Raising a lower bound with cutting planes, one fixed square at a time: one N–N σ bond and two lone pairs of methylhydrazine with its N2–N3 bond stretched to 2.00 Å

Methylhydrazine (CH₆N₂, SMILES CNN, with its heavy atoms numbered from the left), with its N2–N3 bond stretched from 1.42 to 2.00 Å. We keep 6 electrons in 4 atom-centred combinations of RHF/cc-pVDZ orbitals, and freeze the other 20. They are 1 = sp(N2), 2 = sp(N3), 3 = p(N2→N3), 4 = sp(N3→N2).

Let a_p and b_p remove an up and a down electron from orbital p, and E_pq = a_p†a_q + b_p†b_q. Then H = Σ h_pq E_pq + ½ Σ (pq|rs) (E_pq E_rs − δ_qr E_ps) is defined by these rounded integrals, with h_pq = h_qp and (pq|rs) = (qp|rs) = (rs|pq). Any others are set to zero. That can drop small repulsion integrals, apart from their mean field, which we add to h. With that and the rounding, this H is only a model of the active space. Energies are in millihartree.
h11 = −2596, h22 = −2596, h33 = −2560, h44 = −2566, h12 = −5, h13 = −168, h14 = −29, h23 = −24, h24 = −170, h34 = −90
(11|11) = 759, (11|22) = 243, (11|33) = 625, (11|44) = 285, (22|22) = 753, (22|33) = 282, (22|44) = 611, (33|33) = 742, (33|44) = 348, (44|44) = 721
(13|13) = 63, (14|14) = 2, (23|23) = 2, (24|24) = 61, (34|34) = 10
(11|12) = −3, (11|13) = 11, (11|14) = 5, (11|23) = −7, (11|24) = 24, (11|34) = −20, (22|12) = −2, (22|13) = 24, (22|14) = −7, (22|23) = 4, (22|24) = 14, (22|34) = −18, (33|12) = −2, (33|13) = 35, (33|14) = 2, (33|23) = −9, (33|24) = 31, (33|34) = −15, (44|13) = 32, (44|14) = −8, (44|23) = 2, (44|24) = 36, (44|34) = −12
(13|14) = −4, (13|24) = 5, (13|34) = 4, (23|24) = −4, (24|34) = 3

E₀ is the lowest energy of this finite-basis H for 6 electrons with total spin 0. ⟨H⟩ is linear in the moments γ_pq = ⟨E_pq⟩ and Γ(pq|rs) = ⟨E_pq E_rs⟩ − δ_qr γ_ps, the spin-free one- and two-electron reduced density matrices (RDMs). As H is real, we can take the state to be real, with γ_pq = γ_qp and Γ(pq|rs) = Γ(rs|pq) = Γ(qp|sr). Minimizing ⟨H⟩ over all values of the moments that meet a chosen set of necessary conditions is a semidefinite program, and gives a lower bound (the variational 2-RDM method, or bootstrap).

Our operators are the excitations E_pq, the triplet excitations M_pq = √6 b_p†a_q, the singlet pairs S_pq = b_q a_p + b_p a_q, the triplet pairs T_pq = √6 a_q a_p, the hole pairs S† and T†, and c_p = √2 a_p and c†. The square roots only clear fractions. Averaging a state over all directions of its spin leaves γ and Γ unchanged, so we always do so, for trial states too. Then γ and Γ determine the averages of our operators' products. Normal ordering gives
⟨M_pq†M_rs⟩ = 3δ_pr γ_qs − Γ(qp|rs) − 2Γ(qs|rp)
⟨S_pq†S_rs⟩ = Γ(pr|qs) + Γ(ps|qr)
⟨T_pq†T_rs⟩ = Γ(pr|qs) − Γ(ps|qr)
For holes, add 2δ_pq w_rs + 2δ_rs w_pq − δ_ps w_rq − δ_rq w_ps to each Γ(pq|rs), where w = δ − γ.

The N-representability conditions that we impose are:
- Sum rules, two for the number of electrons and one for the total spin: Σ γ_pp = 6, Σ_r Γ(pq|rr) = 5γ_pq and Σ_r Γ(pr|rq) = −γ_pq.
- Box bounds: 0 ≤ γ_pp ≤ 2, 0 ≤ Γ(pp|qq) ≤ 4, and any other γ is within ±1 and Γ within ±2.
- ⟨A†A⟩ ≥ 0 for each single operator A above.
- The square O†O has ⟨O†O⟩ ≥ 0 for every real combination O of the operators in a chosen basis, so that their moment matrix ⟨A†B⟩ is positive semidefinite. It has a block for each type of operator, and the constant 1 counts as type E. Complete blocks give the P (S, T), Q (S†, T†) and G (E, M) conditions. With only two holes, Q alone would already be exact.

This H is small enough to diagonalize, so we do that first. To make a trial state, we take the main kets of the exact lowest state, and optimize and round their amplitudes. This trial state, which we don't normalize, gives an upper bound. In its kets, pq creates the singlet pair a_p†b_q† + a_q†b_p†, and pp creates a_p†b_p†.
ψ = 20|11 22 34⟩ + 12|11 22 44⟩ + 11|11 22 33⟩ − |11 23 44⟩ − |11 33 44⟩ − |14 22 33⟩ − |22 33 44⟩
Its energy is U ≈ −9394.951, and its correlation energy, counted from the determinant of its most occupied natural orbitals, is 54. The orbitals hold 2.00, 2.00, 0.98 and 1.03 electrons, each rounded separately. By the gap we mean U minus the lower bound, and by a gain or loss a rise or fall of the lower bound. We also solve with complete blocks beforehand, and use that bound and E₀ to judge our progress and decide when to stop.

We start with these operators in the basis:
Complete blocks: E
The bound is then −9440.0.

Instead of enlarging the basis, we now add cutting planes: single conditions ⟨O†O⟩ ≥ 0, in which O has up to 4 terms with fixed coefficients. The most violated cut on a few operators is the lowest eigenvector of their moment matrix at the minimizer. We also try 1 − θ times that matrix plus θ times the trial state's, which favours an O that nearly annihilates ψ. The eigenvectors are scaled and rounded to integers.

If the square averages to −v at the minimizer and to s in ψ, then moving the minimizer a fraction v/(v + s) of the way to ψ satisfies the cut. So its gain has the ceiling gap × v/(v + s). At each step we search all the operators, in the basis or not, for small sets that give a violated cut, and shortlist up to ten by cheap estimates that use ψ. We make their cuts for θ = 0, 0.5, 0.8 and 0.95, and discard any that the minimizer satisfies. We try the rest by solving again, and keep the best. Those that we show or work through are picked afterwards: the winner, and a random sample that favours cuts from the same set. Choices are made before rounding, and ties or very near ties are broken arbitrarily. Gains, losses and computed bounds follow from the rounded gaps, so a very small gain or loss shows as zero. Moments, matrix entries, weights and other diagnostics are each rounded from unrounded values, so they can disagree in the last digits, or show as zero when small. Numbers are computed in floating point unless they are called proved. Proved bounds are rounded outwards, and the windows between them come from the printed numbers, as do percentages. By the minimizer we mean the optimal moments, taken near their analytic centre if they aren't unique.

The dual solution is a certificate: it writes ⟨H⟩ as the bound plus nonnegative terms, such as weighted squares. A term's slack is its value in ψ, so the slacks add up to the gap and show where the bound, or ψ, falls short. In a tight certificate, an operator's square can therefore have a large weight only if the operator nearly annihilates ψ. A certificate's split into squares isn't unique, so squares that we quote in different places can come from different splits.

Step 1. The gap is 45.0. We try 14 cuts, and show 6.
Terms with most slack, taking at most one from each block: the square of E34 + 0.79 E43 − 0.51 E33 − 0.47 + … with weight 28 has 23.
The minimizer has Γ(34|34) = −0.36 (0.25 in ψ; coefficient 10 in ⟨H⟩, counting every term with this moment). For A = M34, B = M43 and C = M33,
⟨A†A⟩ = 3γ44 − 2Γ(33|44) − Γ(34|43) = 0.65
⟨A†B⟩ = −3Γ(34|34) = 1.09, ⟨B†B⟩ = 3γ33 − 2Γ(33|44) − Γ(34|43) = 0.45
⟨A†C⟩ = 3γ34 − 3Γ(33|34) = 1.25, ⟨B†C⟩ = −3Γ(33|34) = −1.26, ⟨C†C⟩ = 3γ33 − 3Γ(33|33) = 2.46
In ψ, these entries are 0.81; −0.74, 0.68; 1.345, −1.232, 2.25.
θ | O | ⟨O†O⟩ | in ψ | ceiling | gain
0 | 2A − 2B − C | −12 | 3.8 | 34 | 15.2
0.5 | C − A + B | −3.6 | 0.07 | 44 | 29.1
0.95 | 4C + 4B − 3A | −44 | 0.2 | 45 | 29.9
0.95 | 9 M43 + 5 M33 | −16 | 0.6 | 43 | 6.4
0 | 2 M34 − 2 M43 + M44 | −12 | 3.8 | 34 | 15.2
0.95 | 5 S34† + 5 S44† + 4 S33† | −48 | <0.1 | 45 | 28.9
We keep the square of 4 M33 + 4 M43 − 3 M34. To see why M34 and M33 go together, note that M34|11 22 44⟩ = M33|11 22 34⟩. These kets have amplitudes 12 and 20 in ψ, so they cancel in M34 − 0.6 M33. Its square averages to 0.0076 in ψ, against 0.81 for M34 alone.

Step 2. The gap is 15.14. We try 21 cuts, and show 7.
Terms with most slack: the square of E13 + 0.41 E24 + 0.23 E31 − 0.18 E14 + … with weight 126 has 5.9.
The minimizer has Γ(13|13) = −0.19 (−0.02 in ψ; coefficient 63 in ⟨H⟩) and Γ(11|11) = 1.93 (1.99 in ψ). For A = S11† and B = S33†,
⟨A†A⟩ = 4 − 4γ11 + 2Γ(11|11) = 0
⟨A†B⟩ = 2Γ(13|13) = −0.38, ⟨B†B⟩ = 4 − 4γ33 + 2Γ(33|33) = 0.49
In ψ, these entries are 0.0037; −0.0448, 0.538.
θ | O | ⟨O†O⟩ | in ψ | ceiling | gain
0 | 2A + B | −1.0 | 0.37 | 11.1 | 3.63
0.5 | 3A + B | −1.8 | 0.30 | 13.0 | 4.89
0.8 | 4A + B | −2.6 | 0.24 | 13.9 | 5.56
0.95 | 8A + B | −5.6 | 0.06 | 15.0 | 6.29
0.95 | 13 M23 + 7 M14 − 6 M24 + M42 | −54 | 0.9 | 14.9 | 1.69
0 | 4 S11† − S34† | −1.2 | 1.0 | 8.3 | 1.14
0.5 | 2 S22† + S13† + S44† | −1.5 | 0.30 | 12.6 | 3.62
We keep the square of 8 S11† + S33†. Note that S11†|22 33 44⟩ = S33†|11 22 44⟩. These kets have amplitudes −1 and 12 in ψ, so they cancel in S11† + 0.083 S33†. Its square averages to less than 0.000001 in ψ, against 0.0037 for S11† alone.

Step 3. The gap is 8.85. We try 19 cuts, and show 8.
Terms with most slack: the square of E24 + 0.31 E33 + 0.25 E42 − 1.04 + … with weight 134 has 5.5.
The minimizer has Γ(23|24) = 0.16 (0.04 in ψ; coefficient −8 in ⟨H⟩) and Γ(23|32) = −0.92 (−0.98 in ψ; coefficient 2 in ⟨H⟩). For A = M23 and B = M42,
⟨A†A⟩ = 3γ33 − 2Γ(22|33) − Γ(23|32) = 0.010
⟨A†B⟩ = −3Γ(23|24) = −0.49, ⟨B†B⟩ = 3γ22 − 2Γ(22|44) − Γ(24|42) = 2.81
In ψ, these entries are 0.0056; −0.112, 2.92.
θ | O | ⟨O†O⟩ | in ψ | ceiling | gain
0 | 5A + B | −1.8 | 1.9 | 4.3 | 0.73
0.5 | 8A + B | −4.4 | 1.5 | 6.6 | 1.58
0.8 | 13A + B | −8.2 | 1.0 | 7.9 | 1.51
0.95 | 20A + B | −13 | 0.7 | 8.4 | 0.98
0.95 | 14 M23 + 7 M14 − 6 M24 + M42 | −38 | 0.8 | 8.7 | 1.09
0.5 | 7 M23 + 5 M14 + M42 | −9.3 | 1.8 | 7.4 | 0.82
0.95 | 15 S22† − S34† | −8.3 | 0.09 | 8.8 | 3.04
0.95 | 7 S22† + S44† | −4.4 | 0.06 | 8.7 | 5.29
We keep the square of 7 S22† + S44†. Note that S22†|11 33 44⟩ = S44†|11 22 33⟩. These kets have amplitudes −1 and 11 in ψ, so they cancel in S22† + 0.091 S44†. Its square averages to less than 0.000001 in ψ, against 0.0037 for S22† alone.

Step 4. The gap is 3.56. We try 8 cuts, and show 6.
Terms with most slack: the square of E24 + 0.94 E13 − 0.58 E11 + 0.51 E14 + … with weight 31 has 1.9.
The minimizer has Γ(23|43) = −0.04 (0.00 in ψ; coefficient 0 in ⟨H⟩) and Γ(14|34) = −0.04 (0.00 in ψ; coefficient 0 in ⟨H⟩). For A = M14, B = M23, C = M34 and D = M43,
⟨A†A⟩ = 3γ44 − 2Γ(11|44) − Γ(14|41) = 0.014
⟨A†B⟩ = −2Γ(12|34) − Γ(14|32) = −0.06, ⟨B†B⟩ = 3γ33 − 2Γ(22|33) − Γ(23|32) = 0.00
⟨A†C⟩ = −2Γ(13|44) − Γ(14|43) = 0.02, ⟨B†C⟩ = −3Γ(23|43) = 0.11, ⟨C†C⟩ = 3γ44 − 2Γ(33|44) − Γ(34|43) = 0.83
⟨A†D⟩ = −3Γ(14|34) = 0.11, ⟨B†D⟩ = −Γ(23|34) − 2Γ(24|33) = 0.01, ⟨C†D⟩ = −3Γ(34|34) = −0.68, ⟨D†D⟩ = 3γ33 − 2Γ(33|44) − Γ(34|43) = 0.65
In ψ, these entries are 0.006; 0, 0.006; 0, 0, 0.81; 0, 0, −0.74, 0.683.
θ | O | ⟨O†O⟩ | in ψ | ceiling | gain
0 | 2A + 2B − C − D | −1.3 | 0.06 | 3.4 | 0.89
0.95 | 10A + 10B − 7D − 6C | −38 | 1.7 | 3.4 | 0.93
0.5 | M14 + M23 | −0.10 | 0.011 | 3.2 | 0.34
0 | S13† − S14† | −0.065 | 0.0037 | 3.4 | 0.48
0.5 | S13† − S24† | −0.077 | 0 | 3.6 | 0.50
0.8 | 5 S24† + 5 S33† + 3 S34† | −5.8 | 0 | 3.6 | 0.64
We keep the square of 10 M14 + 10 M23 − 7 M43 − 6 M34. Note that M43|11 22 33⟩ = −M34|11 22 44⟩. These kets have amplitudes 11 and 12 in ψ, so they cancel in M43 + 0.92 M34. Its square averages to 0.010 in ψ, against 0.68 for M43 alone.

Step 5. The gap is 2.633. We try 13 cuts, and show 8.
Slack in each block or other part of the certificate, leaving out any that rounds to zero: E 2.06, cuts 0.57.
Terms with most slack: the square of E13 − 0.74 E11 + 0.7 E24 + 1.53 + … with weight 61 has 1.2; the square of M33 + M43 − 0.75 M34 with weight 18 has 0.26.
The minimizer has Γ(11|34) = 1.735 (1.718 in ψ; coefficient −40 in ⟨H⟩) and Γ(13|41) = −0.848 (−0.859 in ψ; coefficient −8 in ⟨H⟩). For A = S13† and B = S14†,
⟨A†A⟩ = 2 − γ11 − γ33 + Γ(11|33) + Γ(13|31) = 0
⟨A†B⟩ = −γ34 + Γ(11|34) + Γ(13|41) = 0.032, ⟨B†B⟩ = 2 − γ11 − γ44 + Γ(11|44) + Γ(14|41) = 0.011
In ψ, these entries are 0; 0, 0.0037.
θ | O | ⟨O†O⟩ | in ψ | ceiling | gain
0 | A − B | −0.053 | 0.0037 | 2.46 | 0.329
0.8 | 2A − B | −0.12 | 0.004 | 2.55 | 0.364
0.95 | 3A − B | −0.18 | 0.004 | 2.58 | 0.375
0.95 | 3 M11 − 3 M14 − M13 | −0.57 | 0.011 | 2.58 | 0.237
0.8 | 6 M34 − 5 M13 − 4 M33 | −4.8 | 0.48 | 2.39 | 0.226
0.95 | 8 S33† + 6 S14† + 5 S34† | −5.8 | 0.01 | 2.63 | 0.306
0.95 | T13† − T14† | −0.037 | 0 | 2.63 | 0.261
0.5 | T23† + T24† | −0.037 | 0 | 2.63 | 0.261
We keep the square of 3 S13† − S14†. Since S14† puts an electron into the nearly full sp(N2), it nearly annihilates ψ, and its square averages to only 0.0037 there.

Step 6. The gap is 2.258. We try 16 cuts, and show 6.
The minimizer has Γ(23|33) = 0.018 (0.002 in ψ; coefficient −18 in ⟨H⟩) and Γ(23|43) = −0.009 (0.000 in ψ; coefficient 0 in ⟨H⟩). For A = M23, B = M34 and C = M33,
⟨A†A⟩ = 3γ33 − 2Γ(22|33) − Γ(23|32) = 0.006
⟨A†B⟩ = −3Γ(23|43) = 0.028, ⟨B†B⟩ = 3γ44 − 2Γ(33|44) − Γ(34|43) = 0.84
⟨A†C⟩ = −3Γ(23|33) = −0.055, ⟨B†C⟩ = 3γ34 − 3Γ(33|34) = 1.352, ⟨C†C⟩ = 3γ33 − 3Γ(33|33) = 2.24
In ψ, these entries are 0.0056; 0, 0.8123; −0.0056, 1.3445, 2.246.
θ | O | ⟨O†O⟩ | in ψ | ceiling | gain
0 | 4A − 3B + 2C | −1.2 | 0.16 | 1.99 | 0.055
0.5 | 6A − 5B + 3C | −2.8 | 0.19 | 2.11 | 0.053
0 | 3 M23 − 3 M34 + 2 M13 + 2 M33 | −1.3 | 0.10 | 2.10 | 0.106
0.95 | 5 M43 − 4 M24 − 3 M44 | −1.9 | 0.29 | 1.96 | 0.090
0.5 | 4 S12† − 4 S34† − 4 S44† − 3 S33† | −2.2 | 0 | 2.26 | 0.221
0.8 | 9 S44† − 7 S12† + 5 S34† | −4.4 | <0.01 | 2.26 | 0.100
We keep the square of 4 S12† − 4 S34† − 4 S44† − 3 S33†. Note that S33†|11 22 44⟩ = −S34†|11 22 34⟩. These kets have amplitudes 12 and 20 in ψ, so they cancel in S33† + 0.6 S34†. Its square averages to 0 in ψ, against 0.54 for S33† alone.

Step 7. The gap is 2.037. We try 15 cuts, and show 5.
The minimizer has γ44 = 1.034 (1.025 in ψ) and Γ(14|24) = −0.011 (0.000 in ψ; coefficient 0 in ⟨H⟩). For A = S44†, B = S12† and C = S34†,
⟨A†A⟩ = 4 − 4γ44 + 2Γ(44|44) = 0.445
⟨A†B⟩ = 2Γ(14|24) = −0.022, ⟨B†B⟩ = 2 − γ11 − γ22 + Γ(11|22) + Γ(12|21) = 0
⟨A†C⟩ = −2γ34 + 2Γ(34|44) = −0.825, ⟨B†C⟩ = Γ(13|24) + Γ(14|23) = 0.013, ⟨C†C⟩ = 2 − γ33 − γ44 + Γ(33|44) + Γ(34|43) = 1.48
In ψ, these entries are 0.4519; 0, 0; −0.8217, 0, 1.494.
θ | O | ⟨O†O⟩ | in ψ | ceiling | gain
0 | 7A + 5B + 4C | −1.7 | 0.03 | 2.00 | 0.094
0.8 | 9A + 7B + 5C | −3.1 | <0.01 | 2.04 | 0.099
0.5 | 2 S13† − S23† | −0.016 | 0.0037 | 1.65 | 0.043
0 | 10 S22† + S44† | −0.090 | 0.0037 | 1.96 | 0.046
0.5 | 2 S24† − S23† | −0.027 | 0.0037 | 1.79 | 0.072
We keep the square of 9 S44† + 7 S12† + 5 S34†. Since S12† puts an electron into the nearly full sp(N2), it nearly annihilates ψ, and its square averages to about 0 there.

Step 8. The gap is 1.938. We try 9 cuts, and show 5.
The minimizer has Γ(13|23) = −0.014 (0.000 in ψ; coefficient 0 in ⟨H⟩). For A = S12†, B = S33† and C = S34†,
⟨A†A⟩ = 2 − γ11 − γ22 + Γ(11|22) + Γ(12|21) = 0
⟨A†B⟩ = 2Γ(13|23) = −0.028, ⟨B†B⟩ = 4 − 4γ33 + 2Γ(33|33) = 0.547
⟨A†C⟩ = Γ(13|24) + Γ(14|23) = 0.015, ⟨B†C⟩ = −2γ34 + 2Γ(33|34) = −0.908, ⟨C†C⟩ = 2 − γ33 − γ44 + Γ(33|44) + Γ(34|43) = 1.48
In ψ, these entries are 0; 0, 0.5378; 0, −0.89636, 1.494.
θ | O | ⟨O†O⟩ | in ψ | ceiling | gain
0 | 5A + 5B + 3C | −1.2 | 0 | 1.94 | 0.242
0.8 | 7 S33† + 6 S12† + 4 S11† + 4 S34† | −3.0 | 0 | 1.94 | 0.298
0.95 | 9 S33† + 7 S11† + 5 S34† | −2.5 | <0.01 | 1.94 | 0.106
0 | S12† − S13† | −0.0075 | 0 | 1.94 | 0.045
0.5 | 10 S22† + S44† | −0.11 | 0.004 | 1.87 | 0.068
We keep the square of 7 S33† + 6 S12† + 4 S11† + 4 S34†.

Step 9. The gap is 1.640. We try 11 cuts, and show 9.
The minimizer has Γ(14|14) = −0.06 (−0.02 in ψ; coefficient 2 in ⟨H⟩). For A = S11† and B = S44†,
⟨A†A⟩ = 4 − 4γ11 + 2Γ(11|11) = 0.006
⟨A†B⟩ = 2Γ(14|14) = −0.112, ⟨B†B⟩ = 4 − 4γ44 + 2Γ(44|44) = 0.45
In ψ, these entries are 0.0037; −0.041, 0.45.
θ | O | ⟨O†O⟩ | in ψ | ceiling | gain
0 | 4A + B | −0.35 | 0.18 | 1.08 | 0.057
0.5 | 5A + B | −0.52 | 0.13 | 1.31 | 0.080
0.8 | 8A + B | −1.0 | 0.03 | 1.59 | 0.109
0.95 | 10A + B | −1.2 | <0.01 | 1.64 | 0.109
0.5 | 2 M23 − M13 + M14 − M24 | −0.16 | 0.039 | 1.32 | 0.050
0 | 2 S11† + 2 S44† + S34† | −0.44 | 0 | 1.64 | 0.105
0.5 | S13† − S24† | −0.022 | 0 | 1.64 | 0.048
0.95 | 11 S22† + S44† | −0.18 | 0 | 1.64 | 0.076
0.5 | T14† − T23† | −0.021 | 0 | 1.64 | 0.030
We keep the square of 8 S11† + S44†.

Step 10. The gap is 1.531. We try 9 cuts, and show 4.
Terms with most slack: the square of E33 + 0.76 E11 + 0.37 E43 − 2.46 + … with weight 182 has 0.53; the square of S22† + 0.14 S44† with weight 119 has 0.15.
The minimizer has γ24 = 0.032 (0.037 in ψ; coefficient −340 in ⟨H⟩) and γ44 = 1.030 (1.025 in ψ). For A = T12† and B = T14†,
⟨A†A⟩ = 6 − 3γ11 − 3γ22 + Γ(11|22) − Γ(12|21) = 0
⟨A†B⟩ = −3γ24 + Γ(11|24) − Γ(12|41) = 0.0046, ⟨B†B⟩ = 6 − 3γ11 − 3γ44 + Γ(11|44) − Γ(14|41) = 0
In ψ, these entries are 0; 0, 0.
θ | O | ⟨O†O⟩ | in ψ | ceiling | gain
0 | A − B | −0.0092 | 0 | 1.53 | 0.088
0.95 | S13† − S24† | −0.030 | 0 | 1.53 | 0.080
0.95 | 10 S22† + 9 S33† + 5 S34† | −9.0 | 0.01 | 1.53 | 0.037
0.5 | T23† − T34† | −0.0092 | 0 | 1.53 | 0.088
We keep the square of T12† − T14†.

Step 11. The gap is 1.443. We try 12 cuts, and show 4.
For A = S22† and B = S44†,
⟨A†A⟩ = 4 − 4γ22 + 2Γ(22|22) = 0.0011
⟨A†B⟩ = 2Γ(24|24) = −0.0366, ⟨B†B⟩ = 4 − 4γ44 + 2Γ(44|44) = 0.46
In ψ, these entries are 0.003735; −0.0411, 0.452.
θ | O | ⟨O†O⟩ | in ψ | ceiling | gain
0 | 11A + B | −0.21 | 0 | 1.44 | 0.094
0.5 | 23 M34 + 14 M44 − M31 − M32 | −8.7 | 2.0 | 1.17 | 0.029
0.95 | S11† + S14† | −0.010 | 0 | 1.44 | 0.035
0.5 | 40 S13† + S34† | −1.7 | 1.5 | 0.77 | 0.042
We keep the square of 11 S22† + S44†.

Steps 12 to 15, showing only what we keep:
step | gap | θ | O | ⟨O†O⟩ | in ψ | ceiling | gain
12 | 1.349 | 0.5 | 7 S22† + 7 S33† + 4 S34† | −4.4 | 0.03 | 1.34 | 0.057
13 | 1.292 | 0 | S11† + S14† | −0.013 | 0 | 1.29 | 0.053
14 | 1.239 | 0.5 | 40 S13† + S34† | −2.1 | 1.5 | 0.72 | 0.070
15 | 1.169 | 0.8 | 7 S22† + 4 S44† − 3 S33† | −0.72 | 0.004 | 1.16 | 0.098

With 15 cuts, the bound is −9396.022 and the gap is 1.071. We stop here to keep the program small. These are the cuts' weights in the final certificate, and what each is now worth:
step | gain when added | weight now | loss if removed now
1 | 29.9 | 0.12 | 0.039
2 | 6.29 | 1.3 | 2.57
3 | 5.29 | 0.11 | 0.001
4 | 0.93 | 0.0068 | 0.026
5 | 0.375 | 2.0 | 0.108
6 | 0.221 | 1.4 | 1.114
7 | 0.099 | 0.32 | 0.836
8 | 0.298 | 0.35 | 0.708
9 | 0.109 | 0.46 | 0.349
10 | 0.088 | 20 | 0.119
11 | 0.094 | 1.0 | 0.156
12 | 0.057 | 0.17 | 0.178
13 | 0.053 | 9.0 | 0.102
14 | 0.070 | 0.051 | 0.089
15 | 0.098 | 0.27 | 0.098
Putting the cuts' terms into the basis instead (15 more operators), so that the solver can choose the coefficients, leaves a gap of 0.692.

Completing every block, which gives all of P, Q and G, would leave a gap of 0.562. Adding the T1 and T2 conditions as well, ⟨O†O + OO†⟩ ≥ 0 for every cubic O, would leave 0.562.

The sum-of-squares certificate for the conditions that we chose, rounded to rational numbers and verified in exact arithmetic, proves E₀ ≥ −9396.022.

With the trial state, we have proved −9396.022 ≤ E₀ ≤ −9394.950, a window of 1.072, or 2.0% of ψ's correlation energy. Our earlier diagonalization gave E₀ ≈ −9395.513, so the lower bound is off by 0.509 and the upper by 0.563.